One electron on the bare nuclei of C₃H₄O₂S (SMILES O=C(O)/C=C/S)

The 10 nuclei of C₃H₄O₂S are fixed by this idealized Z-matrix, in bohr and degrees:
O1
C2 O1 2.3
O3 C2 2.55 O1 122
C4 C2 2.75 O1 124 O3 180
C5 C4 2.55 C2 123 O1 180
S6 C5 3.25 C4 121 C2 180
H7 O3 1.85 C2 104 O1 0
H8 C4 2.05 C2 115 O1 0
H9 C5 2.05 C4 121 C2 0
H10 S6 2.55 C5 99 C4 180
One nonrelativistic electron in ℝ³ has H = −½Δ − Σ Zᵢ/rᵢ in atomic units. We enclose the deepest levels of this ion, C₃H₄O₂S⁵³⁺.

Bounds are rounded outwards (lower ones down, upper ones up). Percentages come from the printed numbers.

Near a nucleus Z, the other 9 attract by Φ + U₁ + U₂ + …, where the multipole Uₗ has the angular mean square (Mₗrˡ)²/(2l+1), so M₁ is the field. Its 1s level should be near e = −Z²/2 − Φ. Distances are shown rounded, but all sums use them unrounded.
S6: Φ = 8/9.52 + 6/7.66 + 8/8.43 + 6/5.06 + 6/3.25 + 1/10.2 + 1/5.41 + 1/4.58 + 1/2.55 ≈ 6.497, so e ≈ −134.497. The fields, 0.57 from C5, 0.23 from C4, 0.15 from H10, 0.11 from O3 and 5 more, combine to M₁ = 1.12; M₂ = 0.239 and M₃ = 0.073.

Cutting space into disjoint balls and their exterior, with Neumann conditions, lowers every level. For a nucleus alone in a ball of radius d, the slopes of hydrogen's regular s and p solutions at Zd give floors, in units of Z²: S (d = 1) has its first two levels above −0.501×256 and −0.126×256; O (d = 0.6) has no level under −0.509×64; C (d = 0.7) has no level under −0.522×36; H (d = 0.5) has no level under −3.056. In O3's ball the others attract by at most Σ Z/(distance − 0.6) ≈ 8/3.64 + 6/1.95 + 6/3.85 + 6/4.58 + 16/7.83 + 1/1.25 + 1/5.66 + 1/3.99 + 1/8.58, which rounds up to 11.6. The exterior's potential is harmonic, so it is lowest on some ball's surface. For each ball, here are that attraction, the floors under its first two levels, and the floor under the potential on its surface.
ball | others | first | second | surface
O1 | 10.8 | −43.4 | – | −24.2
C2 | 17.1 | −35.9 | – | −25.7
O3 | 11.6 | −44.2 | – | −25.0
C4 | 15.5 | −34.3 | – | −24.1
C5 | 15.7 | −34.5 | – | −24.3
S6 | 8.4 | −136.7 | −40.7 | −24.4
H9 (the worst H) | 14.6 | −17.7 | – | −16.6
So at most one level lies under ρ = −44.2, set by O3's first level, and the ground energy is at least −136.7, against −1458 for the united atom. The balls tried give no ρ a full hartree above the 1s levels of C and O, so those aren't enclosed.

With that count, Temple's lower bound lies about σ²/(−44.2 − e) under the energy of a trial function with variance σ². A plain 1s has σ² ≈ M₁²/Z² + 9M₂²/2Z⁴ + 45M₃²/Z⁶. The factor 1 + Σ Uₗ(1/(lZ²) + r/((l+1)Z)), over l ≤ L, cancels those multipoles and gains about 9M₁²/4Z⁴ + 15M₂²/2Z⁶ + 525M₃²/8Z⁸.
S6: σ² ≈ 1.12²/256 + 0.239²/14564 + 0.073²/372827 ≈ 0.0049, and with every remainder bounded it is at most 0.0050, costing 0.0050/90.3 = 5.5×10⁻⁵. Polarizing gains 4.3×10⁻⁵ + 2.6×10⁻⁸ + 8.1×10⁻¹¹, and leaves σ² ≤ 4.3×10⁻⁶, 2.9×10⁻⁸, 1.4×10⁻⁸ for L = 1, 2, 3.

Temple's and Ritz's bounds take 90 ms of interval arithmetic. The table has the level's enclosure without polarization, its widths before rounding as L grows, and the best enclosure.
level | near | L=0 | widths at L=1, 2, 3 | best | width/Φ
1 | S6 | [−134.497141, −134.497085] | 5×10⁻⁸, 3×10⁻¹⁰, 1×10⁻¹⁰ | [−134.497128473, −134.497128471] | 3×10⁻⁸%

To more digits S6's e is in [−134.4970853, −134.4970852], so level 1 lies between 4.31×10⁻⁵ and 4.33×10⁻⁵ below it. The balls' −136.7 was 1.6% too low.